A Delsarte–Yudin test of the axes through an eigenspace embedding of the dual polar graph of O⁺(6, 2) as a ground state of 1/r on ℝP¹³

N = 30 undirected axes in ℝ¹⁴ act as classical particles. Two at an angle θ have the distance r = sin θ. The energy E sums 1/r over all 435 pairs, and E₀ is its minimum. The candidate is the axes through the vertices of the dual polar graph of O⁺(6, 2), which is distance-regular with intersection array {7, 6, 4; 1, 3, 7}, projected on the eigenspace −2 of its adjacency matrix and normalized.

Bounds are rounded outwards (lower ones down, upper ones up). Unlike other decimals, differences from a bound (also as percentages) use its printed value, and shares of the slack are rounded so that they add up.

A vertex has 7, 14, 8 others at graph distances 1, 2, 3. The eigenvalue equation for the inner products t_i at distance i reads 7t₁ = −2, 1 + 6t₂ = −2t₁, 3t₁ + 4t₃ = −2t₂, so they are −2/7, −1/14, 1/4. Their squares sum to 15/7 over all vertices, which confirms the dimension 30/(15/7) = 14. For axes these inner products are squared.

With t = cos²θ, a pair has f(t) = 1/(1 − t)^(1/2). The zonal polynomials of ℝP¹³ are P₁ = (14t − 1)/13, P₂ = (96t² − 32t + 1)/65, P₃ = (528t³ − 360t² + 54t − 1)/221, P₄ = (18304t⁴ − 19712t³ + 6160t² − 560t + 7)/4199, P₅ = (36608t⁵ − 54912t⁴ + 27456t³ − 5280t² + 330t − 3)/4199, … Decimals are calculated from unrounded values, and then rounded.
t | partners n | f | P₁ | P₂ | P₃ | P₄ | P₅
1/196 | 14 | 1.0025608 | −1/14 | 31/2401 | −0.0033203 | 0.0010242 | −0.00034536
1/16 | 8 | 1.0327956 | −1/104 | −1/104 | 281/56576 | −4337/2149888 | 0.00069068
4/49 | 7 | 1.0434984 | 1/91 | −467/31213 | 0.0058660 | −0.0018040 | 0.00032947
So E/N = ½ Σ n f = 14.801352. The candidate's structure factors S_k = 1 + Σ n P_k are S₁ = 0, S₂ = 4455/4459, S₃ = 1.0343, S₄ = 0.98557, S₅ = 1.0030, so it's a 1-design. Any configuration's S_k are sums of squares, and for h = Σ c_k P_k,
2E/N = 30c₀ − h(1) + Σ n (f − h) + Σ_(k≥1) c_k S_k.
A bound needs h ≤ f and c₁, c₂, … ≥ 0.

Interpolating f at its own 1/196, 1/196, 1/16, 1/16, 4/49, 4/49 gives Newton coefficients 1.0025608, 0.50385108, 0.39905944, 0.35295615, 0.33458252, 0.32678687, and h = 1.0424184 + 0.63721633 P₁ + 0.5201959 P₂ + 0.36826372 P₃ + 0.17294802 P₄ + 0.037483011 P₅. It proves E₀/N ≥ 14.2470, and misses the candidate by (c₂S₂ + c₃S₃ + c₄S₄ + c₅S₅)/2 ≈ 0.554.

With S₁ = 0 the 29 partners have the mean t = 8/203, so Jensen's inequality suggests a tangent nearby. At t = 1/25, f = 1.0206207 and f′ = 0.53157329, so the tangent is h = 1.0373273 + 0.49360377 P₁. The slack f − h = (t − 1/25)² f⁽²⁾(ξ)/2 is nonnegative, like every derivative of f. Hence E₀/N ≥ (30c₀ − h(1))/2 ≈ (30 × 1.0373273 − 1.5309311)/2, and
14.79444 ≤ E₀/N ≤ 14.80136.

These bounds differ by 0.00692, which is 2.2% of the 0.315 saved over random positions. Of the slack, 49.8% comes from t = 1/196, 12.4% from t = 1/16 and 37.8% from t = 4/49. The candidate is not a ground state: numerical descent reaches a verified E/N ≤ 14.79548, which is below the candidate's E/N by 0.00587, or 85% of the gap. So 14.79444 ≤ E₀/N ≤ 14.79548.